BH₃⁷⁺ as an irregular cluster: a two-sided bound from Temple's inequality, with the next level bounded by Sturmians

An electron moves around these fixed nuclei, with positions (x, y, z) in bohr:
  1: charge 5 at (−0.01, 0, 0)
  2: charge 1 at (0.23, −0.04, −0.06)
  3: charge 1 at (0.39, 0.14, −0.02)
  4: charge 1 at (0.47, −0.1, 0)
E is the ground-state energy. In atomic units, without the constant repulsion between the nuclei, H = −∇²/2 + V, where V is the sum over the nuclei of −(charge)/(distance from the nucleus). Write Δ for ∇².
A variational calculation with many Gaussians gives E ≈ −20.641 (computed). It guides the search, but the proof does not rely on it. The task is to bound E from both sides, without a basis set. Proved bounds are rounded outwards at each step, and the window comes from the printed bounds.

Let E₁ be the next level. On these states (H − E)(H − E₁) ≥ 0, as no level lies between. For a trial state with mean ⟨H⟩ < E₁ and variance σ² = ⟨H²⟩ − ⟨H⟩², that gives
  ⟨H⟩ − σ²/(E₁ − ⟨H⟩) ≤ E ≤ ⟨H⟩ (Temple's inequality).
E₁ may be replaced by a proved lower bound that is still above ⟨H⟩, but not by a variational estimate, which is too high. So first bound E₁ from below.

Let T = (k² − ∇²)/2. By the Birman–Schwinger principle, H has as many levels below −k²/2 as −kT⁻¹V has eigenvalues above k. For one nucleus of charge Z, that operator's eigenvalues are Z/n, and its eigenfunctions are the Sturmians of shell n, which are hydrogen-like orbitals that all have the exponent k. Keep the shells n ≤ N on each nucleus, and raise its other eigenvalues to Z/(N + 1). In the inner product ⟨f|T|g⟩, that gives
  −kT⁻¹V ≤ C + F,
where the number C is the sum of Z/(N + 1) over the nuclei, and F is the sum of Z(1/n − 1/(N + 1)) times the projection on each shell that is kept. F has finite rank, so its eigenvalues are those of a small matrix of the Sturmians' overlaps. These are polynomials times exponentials, such as (1 + kR) exp(−kR) for two 1s Sturmians a distance R apart. If C plus F's second largest eigenvalue on these states is at most k, then E₁ ≥ −k²/2. Here are the smallest such k, rounded up, as shells are added:
  N | size of the matrix | C | k | F's two largest eigenvalues | −k²/2, rounded down
  1 | 4 | 4.000 | 4.74 | 2.977, 0.739 | −11.24
  2 | 20 | 2.667 | 4.38 | 4.265, 1.708 | −9.60
One more step, not shown, raises the bound by less than 5% of its distance from the computed E, so it is not kept. At k = 4.38, the condition was verified in interval arithmetic, which proves E₁ ≥ −9.6.

Terms that are alike share a coefficient, and are written as sums:
  Σ is over all the nuclei
  Σ_A is over nucleus 1
  Σ_B is over nucleus 2
  Σ_K is over the pair (1, 2), 0.25 apart
  Σ_L is over the pair (2, 3), 0.24 apart
  Σ_N is over the pair (3, 4), 0.25 apart
  Σ_T is over the triple (2, 3, 4)
Inside a sum, a, b and d are the electron's distances from the first, second and third nucleus. So |∇a| = 1 and Δa = 2/a, and c = ∇a·∇b is the cosine of the angle between the directions to the two nuclei. Also r² = x² + y² + z².

Now take ψ = P, with P a combination of Slater-like functions, so that Hψ = VP − ΔP/2. The variance is the mean square of Hψ/ψ − ⟨H⟩, the deviation of the local energy. The tables of regions show where that is large, but do not steer the search. Each round scans a fixed list of functions, with exponents and constants sized from the variational calculation, skipping any that are nearly combinations of those in use. Of the candidates that do not raise ⟨H⟩ too far, it keeps the one that gives the least σ². The others shown are sampled afterwards, favouring a low σ² or ⟨H⟩ but leaving out near-ties with the one kept. These rounds are only computed, and the last state is then treated rigorously.

Using the computed E, draw an exponent at random near 0.9√(−2E), and round it. Start with equal orbitals on all the nuclei, P = Σ(exp(−6a)).
Then ⟨H⟩ ≈ −16.5 and σ² ≈ 200. Temple's correction is about 200/6.9 ≈ 29.

Round 1. The variance comes from these regions:
  region | probability | share of σ² | mean deviation there
  within 0.1 of nucleus 1 | 3% | 6% | −20
  within 0.1 of nucleus 2 | 4% | 19% | 16
  within 0.1 of nucleus 3 | 3% | 28% | 27
  within 0.1 of nucleus 4 | 3% | 30% | 30
  in between | 83% | 17% | −2
  over 0.5 from every nucleus | 4% | under 0.5% | −3.6
Some of the candidates have these Laplacians:
  f = Σ_K(exp(−4.8a − 1.2b)), Δf = Σ_K((−9.6/a − 2.4/b + 1.44(17 + 8c)) exp(−4.8a − 1.2b)).
  f = exp(−6√(0.2 + r²)), Δf = (36r²/(0.2 + r²) + 6r²/((0.2 + r²)√(0.2 + r²)) − 18/√(0.2 + r²)) exp(−6√(0.2 + r²)).
  f = Σ_A(exp(−6a)), Δf = Σ_A((36 − 12/a) exp(−6a)).
  f = x² exp(−6√(0.05 + r²))/(0.05 + r²), Δf = (2/(0.05 + r²) − 42x²/((0.05 + r²)√(0.05 + r²)) − 14x²/(0.05 + r²)² + 36r²x²/(0.05 + r²)² + 30r²x²/((0.05 + r²)²√(0.05 + r²)) + 8r²x²/(0.05 + r²)³) exp(−6√(0.05 + r²)).
  f = Σ_L(b² exp(−6a)), Δf = Σ_L((6 − 12b²/a + 36b² − 24bc) exp(−6a)).
With the coefficients that minimize σ² for each of the 90 candidates, the results include:
  function | its coefficient | ⟨H⟩ | σ²
  Σ_K(exp(−4.8a − 1.2b)) | 34 | −20.58 | 5.25
  exp(−6√(0.2 + r²)) | 25 | −18.84 | 91.6
  Σ_A(exp(−6a)) | 11 | −20.42 | 25.3
  x² exp(−6√(0.05 + r²))/(0.05 + r²) | 2.8 | −16.21 | 191
  Σ_L(b² exp(−6a)) | 17 | −17.41 | 145
Keep Σ_K(exp(−4.8a − 1.2b)). Rounded, P = Σ(exp(−6a)) + 30 Σ_K(exp(−4.8a − 1.2b)).
Then ⟨H⟩ ≈ −20.59 and σ² ≈ 5.3. Temple's correction is about 5.3/11 ≈ 0.48.

Round 2. The variance comes from these regions:
  region | probability | share of σ² | mean deviation there
  within 0.1 of nucleus 1 | 9% | 20% | −0.3
  within 0.1 of nucleus 2 | 3% | 34% | 5
  within 0.1 of nucleus 3 | 1% | 2% | −2.6
  within 0.1 of nucleus 4 | under 0.5% | 3% | 1
  in between | 83% | 41% | −0.1
  over 0.5 from every nucleus | 4% | under 0.5% | 0.32
Some of the candidates have these Laplacians:
  f = Σ_K(exp(−3a − 3b)/(a + b)), Δf = Σ_K((−6/(a(a + b)) − 6/(b(a + b)) + 18(1 + c)/(a + b) − 2/(a(a + b)²) − 2/(b(a + b)²) + 12(1 + c)/(a + b)² + 4(1 + c)/(a + b)³) exp(−3a − 3b)).
  f = z² exp(−10√(0.2 + r²)), Δf = (2 + 100r²z²/(0.2 + r²) + 10r²z²/((0.2 + r²)√(0.2 + r²)) − 70z²/√(0.2 + r²)) exp(−10√(0.2 + r²)).
  f = Σ_K(ab exp(−3a − 3b)), Δf = Σ_K((2a/b + 2b/a − 6a(2 + c) − 6b(2 + c) + 2c + 18ab(1 + c)) exp(−3a − 3b)).
With the coefficients that minimize σ² for each of the 89 candidates, the results include:
  function | its coefficient | ⟨H⟩ | σ²
  Σ_K(exp(−3a − 3b)/(a + b)) | −0.63 | −20.61 | 2.60
  Σ_A(exp(−6a)) | 5.8 | −20.58 | 3.27
  z² exp(−10√(0.2 + r²)) | 260 | −20.58 | 5.20
  Σ_K(ab exp(−3a − 3b)) | 12 | −20.59 | 4.86
Keep Σ_K(exp(−3a − 3b)/(a + b)). Rounded, P = Σ(exp(−6a)) + 30 Σ_K(exp(−4.8a − 1.2b)) − 0.6 Σ_K(exp(−3a − 3b)/(a + b)).
Then ⟨H⟩ ≈ −20.61 and σ² ≈ 2.6. Temple's correction is about 2.6/11 ≈ 0.24.

Round 3. The variance comes from these regions:
  region | probability | share of σ² | mean deviation there
  within 0.1 of nucleus 1 | 9% | 44% | −0.9
  within 0.1 of nucleus 2 | 3% | 2% | 0.6
  within 0.1 of nucleus 3 | 1% | 4% | −1.8
  within 0.1 of nucleus 4 | under 0.5% | 6% | 2
  in between | 83% | 43% | 0.1
  over 0.5 from every nucleus | 4% | 1% | 0.5
Some of the candidates have these Laplacians:
  f = Σ_A(a exp(−10a)), Δf = Σ_A((2/a − 40 + 100a) exp(−10a)).
  f = Σ_K(exp(−3a − 6b)), Δf = Σ_K((−6/a − 12/b + 45 + 36c) exp(−3a − 6b)).
  f = Σ_N(exp(−6a)/(1 + b)), Δf = Σ_N((−12/(a(1 + b)) + 36/(1 + b) − 2/(b(1 + b)²) + 12c/(1 + b)² + 2/(1 + b)³) exp(−6a)).
With the coefficients that minimize σ² for each of the 88 candidates, the results include:
  function | its coefficient | ⟨H⟩ | σ²
  Σ_A(a exp(−10a)) | −7.9 | −20.618 | 1.43
  Σ_K(exp(−3a − 6b)) | −1.4 | −20.614 | 2.41
  Σ_T(exp(−2a − 2b − 2d)) | 3.8 | −20.623 | 2.35
  Σ_N(exp(−6a)/(1 + b)) | no gain (meaning under about 1%)
  Σ_A(exp(−6a)) | 4.0 | −20.606 | 1.54
Keep Σ_A(a exp(−10a)). Rounded, P = Σ(exp(−6a)) + 30 Σ_K(exp(−4.8a − 1.2b)) − 0.7 Σ_K(exp(−3a − 3b)/(a + b)) − 8 Σ_A(a exp(−10a)).
Then ⟨H⟩ ≈ −20.62 and σ² ≈ 1.4. Temple's correction is about 1.4/11 ≈ 0.13.

Round 4. The variance comes from these regions:
  region | probability | share of σ² | mean deviation there
  within 0.1 of nucleus 1 | 9% | 7% | 0.2
  within 0.1 of nucleus 2 | 3% | 5% | −0.1
  within 0.1 of nucleus 3 | 1% | 7% | −1.4
  within 0.1 of nucleus 4 | under 0.5% | 13% | 2
  in between | 83% | 66% | within ±0.05
  over 0.5 from every nucleus | 4% | 2% | 0.6
Some of the candidates have these Laplacians:
  f = Σ_K(exp(−1.2a − 4.8b)), Δf = Σ_K((−2.4/a − 9.6/b + 1.44(17 + 8c)) exp(−1.2a − 4.8b)).
  f = y² exp(−10√(0.2 + r²)), Δf = (2 + 100r²y²/(0.2 + r²) + 10r²y²/((0.2 + r²)√(0.2 + r²)) − 70y²/√(0.2 + r²)) exp(−10√(0.2 + r²)).
  f = Σ_L(exp(−3a − 3b)), Δf = Σ_L((−6/a − 6/b + 18 + 18c) exp(−3a − 3b)).
With the coefficients that minimize σ² for each of the 87 candidates, the results include:
  function | its coefficient | ⟨H⟩ | σ²
  Σ_K(exp(−1.2a − 4.8b)) | 0.90 | −20.619 | 1.29
  y² exp(−10√(0.2 + r²)) | no gain
  Σ_A(exp(−6a)) | 1.6 | −20.616 | 1.38
  Σ_T(exp(−2a − 2b − 2d)) | 6.3 | −20.625 | 0.968
  Σ_L(exp(−3a − 3b)) | 2.4 | −20.626 | 1.02
Keep Σ_T(exp(−2a − 2b − 2d)). Rounded, P = Σ(exp(−6a)) + 66 Σ_K(exp(−4.8a − 1.2b)) − 1.4 Σ_K(exp(−3a − 3b)/(a + b)) − 20 Σ_A(a exp(−10a)) + 6 Σ_T(exp(−2a − 2b − 2d)).
Then ⟨H⟩ ≈ −20.625 and σ² ≈ 0.98. Temple's correction is about 0.98/11 ≈ 0.089.

Round 5. The variance comes from these regions:
  region | probability | share of σ² | mean deviation there
  within 0.1 of nucleus 1 | 8% | 13% | −0.2
  within 0.1 of nucleus 2 | 3% | 10% | 0.3
  within 0.1 of nucleus 3 | 1% | 2% | −1.0
  within 0.1 of nucleus 4 | under 0.5% | 5% | 2.1
  in between | 83% | 67% | within ±0.05
  over 0.5 from every nucleus | 5% | 3% | 0.7
Some of the candidates have these Laplacians:
  f = Σ_N((a² − b²) exp(−20a)), Δf = Σ_N((−120a + 40b²/a + 400a² − 400b² + 80bc) exp(−20a)).
  f = y exp(−6√(0.2 + r²))/(0.2 + r²), Δf = (−30y/((0.2 + r²)√(0.2 + r²)) − 10y/(0.2 + r²)² + 36r²y/(0.2 + r²)² + 30r²y/((0.2 + r²)²√(0.2 + r²)) + 8r²y/(0.2 + r²)³) exp(−6√(0.2 + r²)).
  f = Σ_K(ab exp(−10a − 10b)), Δf = Σ_K((2a/b + 2b/a − 20a(2 + c) − 20b(2 + c) + 2c + 200ab(1 + c)) exp(−10a − 10b)).
With the coefficients that minimize σ² for each of the 86 candidates, the results include:
  function | its coefficient | ⟨H⟩ | σ²
  Σ_N((a² − b²) exp(−20a)) | no gain
  y exp(−6√(0.2 + r²))/(0.2 + r²) | 7.2 | −20.629 | 0.886
  Σ_K(ab exp(−10a − 10b)) | −660 | −20.628 | 0.675
  Σ_A(exp(−6a)) | 13 | −20.629 | 0.714
Keep Σ_K(ab exp(−10a − 10b)). Rounded, P = Σ(exp(−6a)) + 100 Σ_K(exp(−4.8a − 1.2b)) − 2.3 Σ_K(exp(−3a − 3b)/(a + b)) − 16 Σ_A(a exp(−10a)) + 10 Σ_T(exp(−2a − 2b − 2d)) − 700 Σ_K(ab exp(−10a − 10b)).
Then ⟨H⟩ ≈ −20.628 and σ² ≈ 0.68. Temple's correction is about 0.68/11 ≈ 0.062.

Round 6. The variance comes from these regions:
  region | probability | share of σ² | mean deviation there
  within 0.1 of nucleus 1 | 8% | 19% | −0.3
  within 0.1 of nucleus 2 | 3% | 6% | −0.3
  within 0.1 of nucleus 3 | 1% | 5% | −1.6
  within 0.1 of nucleus 4 | under 0.5% | 3% | 1.3
  in between | 83% | 64% | within ±0.05
  over 0.5 from every nucleus | 5% | 3% | 0.6
Some of the candidates have these Laplacians:
  f = Σ_B(a² exp(−6a)), Δf = Σ_B((6 − 36a + 36a²) exp(−6a)).
  f = Σ_N(ab exp(−10a − 10b)), Δf = Σ_N((2a/b + 2b/a − 20a(2 + c) − 20b(2 + c) + 2c + 200ab(1 + c)) exp(−10a − 10b)).
With the coefficients that minimize σ² for each of the 85 candidates, the results include:
  function | its coefficient | ⟨H⟩ | σ²
  x² exp(−6√(0.05 + r²))/(0.05 + r²) | 4.3 | −20.628 | 0.608
  Σ_B(a² exp(−6a)) | −8.5 | −20.630 | 0.655
  Σ_A(exp(−6a)) | 11 | −20.630 | 0.567
  Σ_N(ab exp(−10a − 10b)) | no gain
  Σ_L(b² exp(−6a)) | −8.3 | −20.633 | 0.612
Keep Σ_A(exp(−6a)). Rounded, P = Σ(exp(−6a)) + 110 Σ_K(exp(−4.8a − 1.2b)) − 2.3 Σ_K(exp(−3a − 3b)/(a + b)) − 7 Σ_A(a exp(−10a)) + 15 Σ_T(exp(−2a − 2b − 2d)) − 600 Σ_K(ab exp(−10a − 10b)) + 10 Σ_A(exp(−6a)).
Then ⟨H⟩ ≈ −20.630 and σ² ≈ 0.58. Temple's correction is about 0.58/11 ≈ 0.053.
One more round still finds a gain, but only six rounds were planned, so stop here.

For the last state kept, integration with interval arithmetic on boxes, with separate bounds at the nuclei and far away, gives −20.6342 ≤ ⟨H⟩ ≤ −20.6260 and σ² ≤ 0.589. Temple's correction is at most 0.589/11.0 ≤ 0.0536, which proves −20.6878 ≤ E ≤ −20.6260, a window of 0.062.